Stability against breakup of a biexciton with hole mass 5 and electron masses 2 and 1

Four point charges move in continuous three-dimensional space, with H = Σ pᵢ²/2mᵢ + Σᵢ<ⱼ qᵢqⱼ/rᵢⱼ and ħ = 1. Particles 1 to 4 have charges +1, +1, −1, −1 and masses 5, 5, 2, 1. E is the bottom of the spectrum, at zero total momentum, with identical particles symmetric in space. Labels such as 13 name groups of particles. Is there a bound state, and by how much?

All bounds are rounded outwards (lower ones down, upper ones up), with T and the required −V rounded up. Percentages come from the printed numbers and, except the first trial function's, are rounded down.

By the HVZ theorem the continuum starts at the lowest breakup into two fragments. A trial energy proves binding only against lower bounds on those. A fragment with no attraction counts as 0, and a pair with attraction −g/r and ν = 1/mᵢ + 1/mⱼ has −g²/(2ν). Triples are bounded below by a verified local energy (Barta) or by their pairs. Upper bounds come from Gaussians or from their own breakups. Rounded outwards:
13, 23: g = 1, ν = 0.7, energy [−0.71429, −0.71428]
14, 24: g = 1, ν = 1.2, energy [−0.41667, −0.41666]
123: [−0.76365, −0.75921], at least 6.2% below its pair 13
124: [−0.45247, −0.45077], at least 8.1% below its pair 14
134, 234: [−0.71565, −0.71428], not shown to be below its pair 13

The breakups, up to symmetry, are:
fragments | their charges | energy
13 + 24 | 0, 0 | [−1.13096, −1.13094]
123 + 4 | +1, −1 | [−0.76365, −0.75921]
134 + 2 | −1, +1 | [−0.71565, −0.71428]
124 + 3 | +1, −1 | [−0.45247, −0.45077]
12 + 34 | +2, −2 | 0
The lowest is 13 + 24.

A first trial function is exp(−Σ aᵢⱼrᵢⱼ²), with a₁₃ = a₂₃ = 0.26, a₁₄ = a₂₄ = 0.080 and the rest zero. Its kinetic energy is (3/2)Σaν ≈ (3/2)(2 × 0.26 × 0.7 + 2 × 0.080 × 1.2) ≈ 0.834. Each ⟨1/r⟩ is √(8/(πΩ)), where Ω is the pair's resistance in a network of conductances aᵢⱼ: Ω₁₂ = 5.882, Ω₁₃ = Ω₂₃ = 3.394, Ω₁₄ = Ω₂₄ = 7.721, Ω₃₄ = 8.173. The potential energy is 0.6580 − 2 × 0.8662 − 2 × 0.5743 + 0.5582 ≈ −1.665. The total, about −0.831, is 27% short of −1.13096.

Sums of such Gaussians, symmetrized and with every aᵢⱼ locally optimized as a random search adds terms, under a growing cap on their widths, give in ball arithmetic the upper bounds U. Margins are relative, and rounded down.
Gaussians | U | margin below −1.13096 | seconds
1 | −0.971 | −14.2% | 0.02
3 | −1.111 | −1.77% | 0.09
8 | −1.163 | 2.83% | 0.3
20 | −1.18064 | 4.39% | 1
60 | −1.18414 | 4.70% | 2.6
200 | −1.18443 | 4.72% | 12

U first passes −1.13096 with eight Gaussians. The system is bound, by at least 0.0534. A separate splitting of H into triples gives E ≥ −1.3553, so the binding energy is at most 0.225.

In the last trial state (⟨1/r⟩ is rounded so as to raise the energy, and ⟨r⟩ is uncertified):
pairs | qᵢqⱼ | ⟨1/r⟩ | ⟨r⟩ | ⟨r⟩ of the pair alone
12 | +1 | 0.57009 | 2.21 | –
13, 23 | −1 | 1.0368 | 1.61 | 1.05
14, 24 | −1 | 0.68162 | 2.20 | 1.80
34 | +1 | 0.49802 | 2.64 | –
Its potential energy is thus V ≤ −2.3687, and its kinetic energy is found to be T ≤ 0.77833/m₁ + 0.77833/m₂ + 1.0380/m₃ + 0.35414/m₄. For other masses the same state, best dilated, gives E ≤ −V²/(4T). That proves binding if it's below each breakup whose fragments don't have opposite charges, since a 1/r tail binds any that do. For example:
change | T | E ≤ | those breakups ≥ | verdict
m₁ × 0.8 | 1.2234 | −1.1465 | −1.1143 (14 + 23) | bound
m₁ × 1.25 | 1.1534 | −1.2161 | −1.1743 (13 + 24) | bound
m₃ × 0.8 | 1.3143 | −1.0672 | −1.0228 (13 + 24) | bound
m₃ × 1.25 | 1.0807 | −1.2979 | −1.2500 (13 + 24) | bound
m₄ × 0.8 | 1.2731 | −1.1017 | −1.0592 (13 + 24) | bound
m₄ × 1.25 | 1.1137 | −1.2594 | −1.2143 (13 + 24) | bound
m₁ and m₂ × 0.8 | 1.2624 | −1.1111 | −1.0667 (13 + 24) | bound
m₁ and m₂ × 1.25 | 1.1223 | −1.2498 | −1.1887 (13 + 24) | bound
At the original masses it's enough that −V ≥ 2.3149 > √(4 × 1.1845 × 1.13096). The repulsions add up to at most 1.069 and can only raise thresholds, so they could all be 5.0% stronger.

Suppose that only one level of the trial state's symmetry lay below ρ = −1.13096, which isn't proved. With the state's variance of 0.0268 and ρ − U ≥ 0.0534, Temple's inequality would give E ≥ −1.1844354 − 0.0268/0.0534 ≥ −1.687, no better than −1.3553. A further calculation, which weights the residual by the inverse kinetic energy (Lehmann and Goerisch), would give −1.184964. Without the hypothesis, this shows only that some level lies between that value and ρ.